A lower bound worked in full for HPCHS with C–H1 at 1.9 Å, (3e, 3o)

The model geometry is planar Cs, with these bond lengths in Å: C–S 1.66; C–P 1.76; C–H1 1.10; P–H2 1.43. Angles: S–C–P 127°, H1–C–P 114°, H2–P–C 95°. Dihedral: S–C–P–H2 0°. From there C–H1 is set to 1.9 Å, the pieces moving rigidly. H is the Coulomb Hamiltonian of 3 electrons in the 3 natural orbitals of a ²A″ CASSCF/cc-pVDZ solution, with 18 inner orbitals (15 a′, 3 a″) kept full.

Orbitals (Cs labels; main atomic weights):
1 (a′): σ(C–H1); H1 1s 50%, C 2p 38%
2 (a″): π on P; P 3p 81%, S 3p 17%
3 (a′): σ*(C–H1); H1 1s 50%, C 2p 34%

With E_pq = Σ_σ a†_pσ a_qσ, and leaving out the constant energy of the nuclei and inner orbitals, H = Σ h_pq E_pq + ½ Σ (pq|rs)(E_pq E_rs − δ_qr E_ps). The integrals below, rounded to whole millihartrees (mEh), define this finite model, whose lower bounds say nothing about the continuum. Those not related to them by permutation symmetry are zero.
h₁₁ = −1096, h₂₂ = −782, h₃₃ = −871, h₁₃ = −21
(11|11) = 464, (22|22) = 351, (33|33) = 497, (11|22) = 210, (11|33) = 469, (22|33) = 211
(12|12) = 2, (13|13) = 165, (23|23) = 1
(11|13) = −22, (12|23) = 1, (13|22) = 44, (13|33) = −23

Enclose its lowest doublet energy E by a trial state and a certificate short enough to check.

Energy bounds are rounded outwards (lower ones down, upper ones up), and floors on eigenvalues and the certificate's constant are rounded down. Gaps come from the printed energies.

The determinant Φ with occupations |210⟩ has E₀ = 2h₁₁ + h₂₂ + (11|11) + 2(11|22) − (12|12) = −2092. These orthogonal functions have its spin:
E₃₁²Φ/2, with coupling to Φ (13|13) = 165, lies −2h₁₁ + 2h₃₃ − (11|11) + (33|33) − 2(11|22) + 2(22|33) + (12|12) − (23|23) = 486 above it
On Φ and these, H − E₀ has the lower triangle [0; 165, 486]. The coefficients 1, −0.31 give E ≤ −2092 − 55.5954/1.0961 ≤ −2142.72. Full CI, which is numerically exact, gives E ≤ −2142.745, so the correlation energy E₀ − E is 50.745 mEh.

On 3 electrons, H is a sum over pairs of K = (h + h′)/2 + v, where h and h′ act on the pair's two electrons and v is their repulsion. A doublet has on average 1.5 singlet and 1.5 triplet pairs. Each costs at least K's lowest eigenvalue for its spin (the D condition). The normalized pair 11 has 2×(−1096)/2 + 464 = −632.0, and 12 has (−1096 − 782)/2 + 210 ± 2. Here are K's blocks, as rounded lower triangles, each with a floor on its eigenvalues that was proved by exact elimination.
Singlet 11, 13, 22, 33: [−632.0; −46.0, −349.5; 2.0, 1.4, −431.0; 165.0, −47.4, 1.0, −374.0] ≥ −713.7
Singlet 12, 23: [−727.0; 34.5, −614.5] ≥ −736.8
Triplet 12, 23: [−731.0; −32.5, −616.5] ≥ −739.6
Triplet 13: −679.5
So E ≥ −1.5×736.8 − 1.5×739.6 = −2214.6, a gap of 142% of the correlation energy.

Holes give the Q condition. The full shell has the Fock elements F₁₁ = −1096 + 464 + 2×210 − 2 + 2×469 − 165 = 559, F₂₂ = −782 + 351 + 2×210 − 2 + 2×211 − 1 = 408, F₃₃ = −871 + 497 + 2×469 − 165 + 2×211 − 1 = 820 and F₁₃ = 21, and the energy tr(h + F) = −962. Its 3 holes have −F for h and the same repulsion, and form 1.5 singlet and 1.5 triplet pairs.
Singlet 11, 13, 22, 33: [−95.0; −46.0, −55.5; 2.0, 1.4, −57.0; 165.0, −47.4, 1.0, −323.0] ≥ −410.8
Singlet 12, 23: [−271.5; 34.5, −402.0] ≥ −410.6
Triplet 12, 23: [−275.5; −32.5, −404.0] ≥ −411.8
Triplet 13: −385.5
So E ≥ −962 − 1.5×410.8 − 1.5×411.8 = −2195.9, a gap of 105%.

Subtracting squares first does better. Let γ_pq = ⟨E_pq⟩ and Γ_pq,rs = Σ_στ ⟨a†_pσ a†_qτ a_sτ a_rσ⟩ = Γ_qp,sr = Γ_rs,pq in a real state, so that ⟨H⟩ = Σ h_pq γ_pq + ½ Σ (pr|qs) Γ_pq,rs. ‖B‖² is ⟨B†B⟩ summed over any spin components, P†_pq = a†_p↑a†_q↓ + a†_q↑a†_p↓ (one term if p = q), and σ_pq = a†_p σ a_q with Pauli's matrices.
s₁ = ‖P†₁₁ + 0.31P†₃₃ − 0.31P†₁₃‖² = 1.2883 − 1.0961γ₁₁ − 0.1922γ₃₃ + 0.8122γ₁₃ + 0.5Γ₁₁,₁₁ + 0.0961Γ₁₃,₁₃ + 0.0961Γ₁₃,₃₁ + 0.04805Γ₃₃,₃₃ − 0.62Γ₁₁,₁₃ + 0.31Γ₁₁,₃₃ − 0.1922Γ₁₃,₃₃
s₂ = ‖σ₁₃ − 0.31σ₃₁ − 0.02σ₂₂‖² = 0.2883γ₁₁ + 0.0012γ₂₂ + 3γ₃₃ − 2.1922Γ₁₃,₁₃ − 1.0961Γ₁₃,₃₁ − 0.0012Γ₂₂,₂₂ + 1.86Γ₁₁,₃₃ + 0.0552Γ₁₂,₂₃ + 0.0276Γ₁₂,₃₂

In ⟨H⟩ − 161.8s₁ − 29.4s₂, these coefficients change:
constant: −1.2883×161.8 ≥ −208.45
γ₁₁: −1096 + 1.0961×161.8 − 0.2883×29.4 ≈ −927.13
γ₂₂: −782 − 0.0012×29.4 ≈ −782.04
γ₃₃: −871 + 0.1922×161.8 − 3×29.4 ≈ −928.1
γ₁₃: −42 − 0.8122×161.8 ≈ −173.41
Γ₁₁,₁₁: 232 − 0.5×161.8 = 151.1
Γ₁₃,₁₃: 469 − 0.0961×161.8 + 2.1922×29.4 ≈ 517.9
Γ₁₃,₃₁: 165 − 0.0961×161.8 + 1.0961×29.4 ≈ 181.68
Γ₂₂,₂₂: 175.5 + 0.0012×29.4 ≈ 175.54
Γ₃₃,₃₃: 248.5 − 0.04805×161.8 ≈ 240.73
Γ₁₁,₁₃: −44 + 0.62×161.8 ≈ 56.32
Γ₁₁,₃₃: 165 − 0.31×161.8 − 1.86×29.4 ≈ 60.16
Γ₁₂,₂₃: 2 − 0.0552×29.4 ≈ 0.38
Γ₁₂,₃₂: 88 − 0.0276×29.4 ≈ 87.19
Γ₁₃,₃₃: −46 + 0.1922×161.8 ≈ −14.9
Sharing each, unrounded, among its equal moments gives new integrals, and a new K.
Singlet 11, 13, 22, 33: [−624.93; −21.49, −228.04; 2.00, 1.41, −430.96; 60.16, −71.85, 1.00, −446.65] ≥ −643.35
Singlet 12, 23: [−642.58; 0.43, −643.07] ≥ −643.32
Triplet 12, 23: [−646.58; −0.05, −645.07] ≥ −646.59
Triplet 13: at least −591.39
So E ≥ −208.45 − 1.5×643.35 − 1.5×646.59 = −2143.36, a gap of 1.2%, and with the short trial state −2143.36 ≤ E ≤ −2142.72.

What each square buys, with the weights optimized afresh each time:
square | E ≥ with those up to it | E ≥ with all but it
s₁ | −2162.3 | −2214.5
s₂ | −2143.4 | −2162.3

A semidefinite program over all squares of aa, a†a† and a†a (DQG) certifies −2142.757 (a gap of 0.024%, in 0.04 s). Adding T1 and T2′, the sums of two squares of cubic operators whose three-electron terms cancel, gives −2142.746 (exact but for rounding).